Testing ten moments of five fermion modes

The c are fermion operators, and n = c†c. Does any state have these means?
  (a) ⟨n₂⟩ = 0.76, ⟨n₄⟩ = 0.4, ⟨n₁n₂⟩ = 0.76, ⟨n₁n₃⟩ = 0.54, ⟨n₁n₄⟩ = 0.1, ⟨n₁n₅⟩ = 0.3, ⟨n₂n₃⟩ = 0.18, ⟨n₄n₅⟩ = 0.12, ⟨c†₁c†₃c₄c₂⟩ = −0.32, ⟨c†₂c†₅c₄c₃⟩ = −0.36
  (b) ⟨n₂⟩ = 0.5, ⟨n₄⟩ = 0.3, ⟨n₁n₂⟩ = 0, ⟨n₁n₃⟩ = 0.1, ⟨n₁n₄⟩ = 0.1, ⟨n₁n₅⟩ = 0.1, ⟨n₂n₃⟩ = 0, ⟨n₄n₅⟩ = 0.1, ⟨c†₁c†₃c₄c₂⟩ = −0.1, ⟨c†₂c†₅c₄c₃⟩ = 0
  (c) ⟨n₂⟩ = 0.5, ⟨n₄⟩ = 1, ⟨n₁n₂⟩ = 0.2, ⟨n₁n₃⟩ = 0.15, ⟨n₁n₄⟩ = 0.1, ⟨n₁n₅⟩ = 0.1, ⟨n₂n₃⟩ = 0.15, ⟨n₄n₅⟩ = 0, ⟨c†₁c†₃c₄c₂⟩ = 0.25, ⟨c†₂c†₅c₄c₃⟩ = 0.5
  (d) ⟨n₂⟩ = 0.44, ⟨n₄⟩ = 0.44, ⟨n₁n₂⟩ = 0.4, ⟨n₁n₃⟩ = 0.9, ⟨n₁n₄⟩ = 0.36, ⟨n₁n₅⟩ = 0.16, ⟨n₂n₃⟩ = 0.14, ⟨n₄n₅⟩ = 0.04, ⟨c†₁c†₃c₄c₂⟩ = −0.4, ⟨c†₂c†₅c₄c₃⟩ = −0.34

(a) For A = x₁·c†₂c₃c₁ + x₂·n₂c₄ + x₃·c†₄c₅c₁ with real x, every state has ⟨A†A + AA†⟩ = xᵀMx ≥ 0 (the T2 condition). Here Mᵢⱼ is the real part of ⟨Oᵢ†Oⱼ + OⱼOᵢ†⟩, for the operators O in A. The given means are real, so the adjoint of each operator has the same mean:
  M₁₁ = ⟨n₂⟩ − ⟨n₁n₂⟩ + ⟨n₁n₃⟩ − ⟨n₂n₃⟩; M₁₂ = −⟨c†₁c†₃c₄c₂⟩; M₁₃ = ⟨c†₂c†₅c₄c₃⟩
  M₂₂ = ⟨n₂⟩; M₂₃ = 0
  M₃₃ = ⟨n₄⟩ − ⟨n₁n₄⟩ + ⟨n₁n₅⟩ − ⟨n₄n₅⟩
With the given numbers, M = [[0.36, 0.32, −0.36], [0.32, 0.76, 0], [−0.36, 0, 0.48]]. No principal 2 × 2 minor is negative. Completing squares,
  25xᵀMx = (3/4)(−3x₁ + 4x₃)² + (1/36)(9x₁ + 32x₂)² − (85/9)x₂².

The squared forms are independent, so a negative coefficient makes xᵀMx negative for some x, and no state has these means. For example, A = −n₂c₄ + 2c†₂c₃c₁ + c†₄c₅c₁ demands 5⟨n₂⟩ + ⟨n₄⟩ − 4⟨n₁n₂⟩ + 4⟨n₁n₃⟩ − ⟨n₁n₄⟩ + ⟨n₁n₅⟩ − 4⟨n₂n₃⟩ − ⟨n₄n₅⟩ + 4⟨c†₁c†₃c₄c₂⟩ + 4⟨c†₂c†₅c₄c₃⟩ ≥ 0, but 5·0.76 + 0.4 − 4·0.76 + 4·0.54 − 0.1 + 0.3 − 4·0.18 − 0.12 + 4·(−0.32) + 4·(−0.36) = −0.04.

(b) With the given numbers, M = [[0.6, 0.1, 0], [0.1, 0.5, 0], [0, 0, 0.2]]. Completing squares,
  10xᵀMx = 2x₃² + (1/5)(x₁ + 5x₂)² + (29/5)x₁².

No square has a negative coefficient, which proves nothing by itself. But the means are those of |10100⟩ + |10010⟩ + |10001⟩ − |01010⟩ + 2|01001⟩ + |00101⟩ − |00011⟩ (created in the order of the modes), of squared norm 10.

(c) With the given numbers, M = [[0.3, −0.25, 0.5], [−0.25, 0.5, 0], [0.5, 0, 1]]. Completing squares,
  20xᵀMx = (5/2)(−x₁ + 2x₂)² + 5(x₁ + 2x₃)² − (3/2)x₁².

No state has these means: A = n₂c₄ + 2c†₂c₃c₁ − c†₄c₅c₁ demands 5⟨n₂⟩ + ⟨n₄⟩ − 4⟨n₁n₂⟩ + 4⟨n₁n₃⟩ − ⟨n₁n₄⟩ + ⟨n₁n₅⟩ − 4⟨n₂n₃⟩ − ⟨n₄n₅⟩ − 4⟨c†₁c†₃c₄c₂⟩ − 4⟨c†₂c†₅c₄c₃⟩ ≥ 0, but 5·0.5 + 1 − 4·0.2 + 4·0.15 − 0.1 + 0.1 − 4·0.15 − 4·0.25 − 4·0.5 = −0.3.

(d) With the given numbers, M = [[0.8, 0.4, −0.34], [0.4, 0.44, 0], [−0.34, 0, 0.2]]. Completing squares,
  50xᵀMx = (1/10)(−17x₁ + 10x₃)² + (2/11)(10x₁ + 11x₂)² − (779/110)x₁².

No state has these means: A = −n₂c₄ + c†₂c₃c₁ + c†₄c₅c₁ demands 2⟨n₂⟩ + ⟨n₄⟩ − ⟨n₁n₂⟩ + ⟨n₁n₃⟩ − ⟨n₁n₄⟩ + ⟨n₁n₅⟩ − ⟨n₂n₃⟩ − ⟨n₄n₅⟩ + 2⟨c†₁c†₃c₄c₂⟩ + 2⟨c†₂c†₅c₄c₃⟩ ≥ 0, but 2·0.44 + 0.44 − 0.4 + 0.9 − 0.36 + 0.16 − 0.14 − 0.04 + 2·(−0.4) + 2·(−0.34) = −0.04.